Energy bounds for the spin-½ Heisenberg chain with nickel-mean bonds

An infinite chain has spins Sₙ of length ½ (ħ = 1). A bond of type A adds Sₙ·Sₙ₊₁ to H, and one of type B adds 0.75 Sₙ·Sₙ₊₁. The letters are those of the infinite word that A → ABBB, B → A generates. Bound the ground-state energy per site, e.

Bounds are rounded outwards (lower ones down, upper ones up). Gaps come from the printed bounds.

The word begins ABBBAAAABBBABBBABBBABBBA. The letter counts transform by [[1, 1], [3, 0]], with leading eigenvalue (1 + √13)/2, so A and B have frequencies (−1 + √13)/6 and (7 − √13)/6. Counting longer words in the substituted ones gives theirs likewise. Share each term equally among the windows of three spins that hold it. H is the sum of the windows' operators, so e is at least the mean of their lowest levels.

bonds | frequency | operator | lowest level
AA | (−5 + 2√13)/9 | 0.5 S₁·S₂ + 0.5 S₂·S₃ | −0.5
AB | (7 − √13)/18 | 0.5 S₁·S₂ + 0.375 S₂·S₃ | −(7 + 2√13)/32 ≈ −0.4441
BA | (7 − √13)/18 | 0.375 S₁·S₂ + 0.5 S₂·S₃ | −(7 + 2√13)/32 ≈ −0.4441
BB | (7 − √13)/9 | 0.375 S₁·S₂ + 0.375 S₂·S₃ | −0.375

So e ≥ −0.4318.

On five spins equal shares give −0.4161. Shares may depend on the word, if they still add up along the chain. These optimized and rounded ones do better:

bonds | frequency | operator | lowest level
AAAA | (−5 + 2√13)/27 | 0.16 S₁·S₂ + 0.34 S₂·S₃ + 0.34 S₃·S₄ + 0.16 S₄·S₅ | −0.4672
AAAB | (−5 + 2√13)/27 | 0.16 S₁·S₂ + 0.32 S₂·S₃ + 0.38 S₃·S₄ + 0.17 S₄·S₅ | −0.4826
AABB | (−5 + 2√13)/27 | 0.18 S₁·S₂ + 0.38 S₂·S₃ + 0.32 S₃·S₄ + 0.17 S₄·S₅ | −0.4919
ABBB | (7 − √13)/18 | 0.08 S₁·S₂ + 0.16 S₂·S₃ + 0.2 S₃·S₄ + 0.09 S₄·S₅ | −0.2486
BAAA | (−5 + 2√13)/27 | 0.18 S₁·S₂ + 0.38 S₂·S₃ + 0.32 S₃·S₄ + 0.16 S₄·S₅ | −0.4868
BABB | (31 − 7√13)/54 | 0.18 S₁·S₂ + 0.42 S₂·S₃ + 0.3 S₃·S₄ + 0.17 S₄·S₅ | −0.5064
BBAA | (−5 + 2√13)/27 | 0.18 S₁·S₂ + 0.32 S₂·S₃ + 0.38 S₃·S₄ + 0.18 S₄·S₅ | −0.4972
BBAB | (31 − 7√13)/54 | 0.18 S₁·S₂ + 0.32 S₂·S₃ + 0.42 S₃·S₄ + 0.19 S₄·S₅ | −0.5228
BBBA | (7 − √13)/18 | 0.1 S₁·S₂ + 0.2 S₂·S₃ + 0.16 S₃·S₄ + 0.08 S₄·S₅ | −0.2528

So e ≥ −0.4031.

From above, cut the chain into blocks in symmetrized ground states, so that cut bonds average to zero. For example, open blocks have ground energies −0.750 for A, −0.563 for B, −1.616 for AAA, −1.448 for AAB, −1.385 for ABB, −1.286 for BAB and −1.212 for BBB. Optimized cuts give e ≤ −0.326 for blocks of up to 2 spins, −0.351 for 4, −0.362 for 6, −0.367 for 8, −0.371 for 10, −0.373 for 12 and −0.375 for 14. With up to six, the main blocks are BBABB (31% of the spins), BAAAA (18%) and AAAAB (18%). After 8 substitutions A and B become blocks of 1159 and 508 spins that tile the chain with the frequencies of A and B. On them, matrix-product states of bond dimension 16 have energies of at most −444.857 and −194.397, so the mean energy over the mean length gives e ≤ −0.3834.

In the optimized lower bounds below, each window may pass to the next any operator on their common spins, which can beat the shares printed above. A gap is the distance to −0.3834, as a fraction of |e| ≈ 0.3834.

spins | words | equal shares | gap | optimized | gap | time
3 | 4 | −0.4318 | 13% | −0.4318 | 13% | 0.07 s
4 | 7 | −0.464 | 21% | −0.431 | 12% | 0.2 s
5 | 9 | −0.4161 | 8.5% | −0.403 | 5.1% | 0.3 s
6 | 10 | −0.430 | 12% | −0.403 | 5.1% | 0.5 s
7 | 11 | −0.409 | 6.7% | −0.394 | 2.8% | 0.8 s
8 | 13 | −0.416 | 8.5% | −0.3932 | 2.6% | 4 s

Hence −0.3932 ≤ e ≤ −0.3834. The lower bound comes from the optimized windows of eight spins in this table, by a separate certificate that is not printed.